Lattice gas on the Cairo pentagonal lattice, with a hard core, V₂, V₃, V₄ and ε_A

The infinite Cairo pentagonal lattice has sites (0,0), (4,4) of type A and (1,−3), (−3,−1), (3,1), (−1,3) of type B, repeated with periods (8,0) and (0,8), with metric R² = x² + y². Each site has an occupation n = 0 or 1, and H = Σ V nᵢnⱼ, counting each pair once, with couplings labelled by symmetry class. No two particles may form a pair of class 1. A particle also costs ε_A on type A.

class | R² | example | pairs per site
1 | 8 | (5,−1) to (3,1), B–B | 1/3
2 | 10 | (0,0) to (3,1), A–B | 4/3
3 | 20 | (3,1) to (−1,3), B–B | 4/3
4 | 26 | (0,0) to (1,5), A–B | 4/3

Bound the least energy per site E₀ at each density θ from 0 to close packing, for (V₂, V₃, V₄, ε_A) = (20, 3, 5, 0), (6, 3, 1, 0), (8, 4, 2, 5) and (5, 4, 5, 0).

With spatial averages θ = ⟨n⟩ and P = ⟨nᵢnⱼ⟩, the energy per site is E = (4/3)V₂P₂ + (4/3)V₃P₃ + (4/3)V₄P₄ + (1/3)ε_A θ_A. An inequality that holds in every state of a small cluster can be averaged over all the cluster's symmetry images. That makes it a linear constraint on these moments in any configuration, periodic or not. Below, a, b, c, … are the values on a cluster's sites, in order, and brackets give the classes of their pairs. Coexisting domains of two structures attain the chord between their points (θ, E). Kanamori's method proves a chord to be E₀ by writing E minus the chord as a sum of nonnegative terms. Overall θ = (θ_A + 2θ_B)/3.

For (20, 3, 5, 0), E = (80/3)P₂ + 4P₃ + (20/3)P₄. A search of periodic cells suggests these structures, with moments (θ_A, θ_B, P₂, P₃, P₄):
I: the empty lattice; (0, 0, 0, 0, 0); θ = 0, E = 0
II: particles on type A and vacancies on type B; (1, 0, 0, 0, 0); θ = 1/3, E = 0
III: particles only at (5,−1), (0,0), (−5,1), (7,3), (1,5), with periods (8,8), (8,−8) (12-site cell); (1/4, 1/2, 0, 1/4, 1/4); θ = 5/12, E = 8/3
IV: vacancies only at (5,−1), (0,0), (−5,1), (7,3), (1,5), with periods (8,8), (8,−8) (12-site cell); (3/4, 1/2, 1/4, 1/4, 1/2); θ = 7/12, E = 11
V: vacancies only where y ≡ 1 mod 4 (6-site cell); (1, 1/2, 1/2, 1/4, 1/2); θ = 2/3, E = 53/3

Chord I–II is exact, as E = (80/3)P₂ + 4P₃ + (20/3)P₄ ≥ 0.
On the triangle a (5,−1), b (0,0), c (3,1) [types BAB; ac excluded; bc in class 2; ab in 4], the integer N = a+b+c has ⟨N⟩ = θ_A + 2θ_B and ⟨N²⟩ = θ_A + 2θ_B + 2P₂ + 2P₄, so (N−1)(N−2) ≥ 0 gives L₁ = 1 − θ_A − 2θ_B + P₂ + P₄ ≥ 0.
On the right triangle a (0,0), b (3,1), c (−1,3) [types ABB; ab, ac in 2; bc in 3], (a+b+c−1)(a+b+c−2) ≥ 0 gives L₂ = 1 − θ_A − 2θ_B + 2P₂ + P₃ ≥ 0.
Chord II–III is exact, as E − (32θ − 32/3) = (20/3)L₁ + 4L₂ + 12P₂ ≥ 0.
On (3,1), (−1,3), (1,5) [types BBB; bc excluded; ab, ac in 3], (b+c−a)(b+c−a−1) ≥ 0 gives L₃ = θ_B − 2P₃ ≥ 0.
On the sites of L₃, (a+b+c−1)(a+b+c−2) ≥ 0 gives L₄ = 1 − 3θ_B + 2P₃ ≥ 0.
Chord III–IV is exact, as E − (50θ − 109/6) = (20/3)L₁ + 10L₂ + (9/2)L₃ + (3/2)L₄ ≥ 0.
On (0,0), (1,5) [types AB; in class 4], L₅ = ⟨b(1−a)⟩ = θ_B − P₄ ≥ 0.
Chord IV–V is exact, as E − (80θ − 107/3) = (80/3)L₁ + 7L₃ + 9L₄ + 20L₅ ≥ 0.
Also 2/3 − θ = (1/3)L₃ + (1/3)L₄ + (1/3)(1 − θ_A), so V is close-packed.

So at chemical potential μ the ground state has θ = 1/3 for 0 < μ < 32, θ = 5/12 for 32 < μ < 50 and θ = 7/12 for 50 < μ < 80. A linear program at fixed θ also bounds E₀, starting from the range that the one-site moments leave each term alone (Fréchet's inequalities). The table gives its bound at the θ of II, III, IV and V as larger clusters are admitted, and the worst gap there, relative to |E| = 53/3 of V.

θ | 1/3 | 5/12 | 7/12 | 2/3 | gap
each term alone (Fréchet) | 0 | 0 | 2 | 4 | 77%
plus L on ≤ 3 sites | 0 | 8/3 | 11 | 53/3 | 0

For (6, 3, 1, 0), E = 8P₂ + 4P₃ + (4/3)P₄. The candidates are:
I: θ = 0, E = 0
II: θ = 1/3, E = 0
VI: vacancies only where y ≡ 1, 3 mod 6 (18-site cell); (1, 1/3, 1/3, 0, 1/3); θ = 5/9, E = 28/9
IV: θ = 7/12, E = 11/3
V: θ = 2/3, E = 17/3

Chord I–II is exact, as E = 8P₂ + 4P₃ + (4/3)P₄ ≥ 0.
Chord II–VI is exact, as E − (14θ − 14/3) = (4/3)L₁ + (10/3)L₂ + (2/3)P₃ ≥ 0.
Chord VI–IV is exact, as E − (20θ − 8) = (16/3)L₁ + (4/3)L₂ + (4/3)L₄ + 4L₅ ≥ 0.
Chord IV–V is exact, as E − (24θ − 31/3) = 8L₁ + (1/3)L₃ + (7/3)L₄ + (20/3)L₅ ≥ 0.
So θ = 1/3 for 0 < μ < 14, θ = 5/9 for 14 < μ < 20 and θ = 7/12 for 20 < μ < 24. At θ = 2/3 the linear program's bound, with Fréchet's inequalities always kept, drops from 17/3 to 50/9 without L₃ and 14/3 without L₄. No other single L matters there.

For (8, 4, 2, 5), E = (5/3)θ_A + (32/3)P₂ + (16/3)P₃ + (8/3)P₄. The candidates are:
I: θ = 0, E = 0
VII: particles only where y ≡ 1 mod 6 (18-site cell); (0, 1/3, 0, 0, 0); θ = 2/9, E = 0
VIII: particles only where y ≡ 3 mod 4 (6-site cell); (0, 1/2, 0, 1/4, 0); θ = 1/3, E = 4/3
III: θ = 5/12, E = 29/12
IV: θ = 7/12, E = 79/12
V: θ = 2/3, E = 29/3

Chord I–VII is exact, as E = (5/3)θ_A + (32/3)P₂ + (16/3)P₃ + (8/3)P₄ ≥ 0.
On a (0,0), b (3,1), c (−1,3), d (1,5) [types ABBB; cd excluded; ab, ac in 2; bc, bd in 3; ad in 4], N = a+b+c+d has ⟨N⟩ = θ_A + 3θ_B and ⟨N²⟩ = θ_A + 3θ_B + 4P₂ + 4P₃ + 2P₄, so (N−1)(N−2) ≥ 0 gives L₆ = 1 − θ_A − 3θ_B + 2P₂ + 2P₃ + P₄ ≥ 0.
Chord VII–VIII is exact, as E − (12θ − 8/3) = (1/3)L₄ + (7/3)L₆ + 6P₂ + (1/3)P₄ ≥ 0.
Chord VIII–III is exact, as E − (13θ − 3) = (1/3)L₁ + (1/3)L₄ + (7/3)L₆ + (17/3)P₂ ≥ 0.
Chord III–IV is exact, as E − (25θ − 8) = (8/3)L₁ + 4L₂ + (2/3)L₃ + (4/3)L₄ ≥ 0.
Chord IV–V is exact, as E − (37θ − 15) = (32/3)L₁ + (5/3)L₃ + (13/3)L₄ + 8L₅ ≥ 0.
So θ = 2/9 for 0 < μ < 12, θ = 1/3 for 12 < μ < 13, θ = 5/12 for 13 < μ < 25 and θ = 7/12 for 25 < μ < 37. At θ = 2/3 the linear program's bound drops from 29/3 to 82/9 without L₃ and 74/9 without L₄. No other single L matters there.

For (5, 4, 5, 0), E = (20/3)P₂ + (16/3)P₃ + (20/3)P₄. The candidates are:
I: θ = 0, E = 0
II: θ = 1/3, E = 0
VI: θ = 5/9, E = 40/9
V: θ = 2/3, E = 8

Chord I–II is exact, as E = (20/3)P₂ + (16/3)P₃ + (20/3)P₄ ≥ 0.
Chord II–VI is exact, as E − (20θ − 20/3) = (20/3)L₁ + (16/3)P₃ ≥ 0.
Chord VI–V is exact, as E − (32θ − 40/3) = (20/3)L₁ + (8/3)L₄ + 4(1 − θ_A) ≥ 0.
So θ = 1/3 for 0 < μ < 20 and θ = 5/9 for 20 < μ < 32. At θ = 2/3 the linear program's bound drops from 8 to 20/3 without L₄. No other single L matters there.

The searches whose results were kept took under 0.01 s, with candidate clusters and inequalities already listed.